A renormalized lower bound for the frustrated Ising chain in a tilted field

Each site n ∈ ℤ has a spin ½, with Pauli matrices Xₙ, Yₙ, Zₙ, and

H = Σₙ [XₙXₙ₊₁ + 0.5 XₙXₙ₊₂ − 2 Zₙ − 0.5 Xₙ].

Bound the ground-state energy per site, e, by consistent marginals that a matrix-product tensor compresses.

Bounds are rounded outwards (lower ones down, upper ones up). Gaps come from the printed numbers.

Take the matrix-product state with A(↑) = [[15, 0], [0, 3]] and A(↓) = [[1, 5], [−5, 1]]. On the entries 11, 12, 22 of a symmetric M, its transfer map M → ΣAMAᵀ is [[226, 10, 25], [−5, 21, 5], [25, −10, 10]], with leading eigenvalue 228.67. Contracting with the left and right fixed points [[0.897, 0.019], [0.019, 0.103]] and [[0.897, −0.019], [−0.019, 0.103]] (shown rounded) gives ⟨XₙXₙ₊₁⟩ = −0.1913, ⟨XₙXₙ₊₂⟩ = −0.0084, ⟨Zₙ⟩ = 0.9445 and ⟨Xₙ⟩ = 0.1029, so e ≤ −2.1359. Bond dimension χ = 16 gives e ≤ −2.143379. The best product state found has −2.024975, which puts the correlation energy at about 0.118404. Gaps to −2.143379, in brackets below, are fractions of that.

Minimizing the energy over density matrices of a window whose left and right marginals agree gives e ≥ −2.217 on 3 sites (62%), −2.1515 on 4 (6.9%), −2.1510 on 5 (6.4%), −2.1455 on 6 (1.8%) and −2.14388 on 7 (0.42%), the last in 2 s.

Beyond six sites, keep only ω = (1⊗W⊗1)ρ(1⊗W⊗1)ᵀ, of side 4χ², where W sends the inner spins to the product of their matrices: ↑↑ → [[225, 0], [0, 9]], ↑↓ → [[15, 75], [−15, 3]], ↓↑ → [[15, 15], [−75, 3]], ↓↓ → [[−24, 10], [−10, −24]], and so on. If R and L multiply in one more spin's matrix on the right and on the left, the next length's ω′ ⪰ 0 has tr_right ω′ = (1⊗R)ω(1⊗R)ᵀ and tr_left ω′ = (L⊗1)ω(L⊗1)ᵀ. The true state meets all these conditions whatever the tensor, so each entry below is a lower bound on e. A column ends when it stalls, closes the gap or grows costly.

sites | side of ρ | the tensor above | a χ = 3 tensor with energy −2.143284 | a χ = 4 tensor with energy −2.143375
8 | 256 | −2.14388 (0.42%), 0.2 s | −2.14375 (0.31%), 0.5 s | −2.14373 (0.30%), 3 s
12 | 4096 | −2.14387 (0.41%), 0.3 s | −2.143388 (0.0076%), 1 s | −2.143388 (0.0076%), 11 s
16 | 65536 | not run | −2.143384 (0.0042%), 2 s | −2.143384 (0.0042%), 25 s
24 | 2²⁴ | not run | −2.143384 (0.0042%), 4 s | −2.143383 (0.0034%), 54 s
32 | 2³² | not run | −2.143384 (0.0042%), 6 s | not run

Compression leaves a gap of 0.000004 at best in this table, 125 times smaller than the 0.000501 of seven full sites. A random χ = 2 tensor gives −2.14412 (0.63%) on 12 sites. Altogether −2.143383 ≤ e ≤ −2.143379. The lower bound comes from the table's entry for 24 sites and χ = 4, and the upper from the state with χ = 16, by separate certificates that are not printed.

uncertified mean | optimum on 24 sites, χ = 4 | a trial state of large χ
XₙXₙ₊₁ | −0.1693 | −0.1693
XₙXₙ₊₂ | −0.0597 | −0.0597
Zₙ | 0.9496 | 0.9496
Xₙ | 0.0899 | 0.0899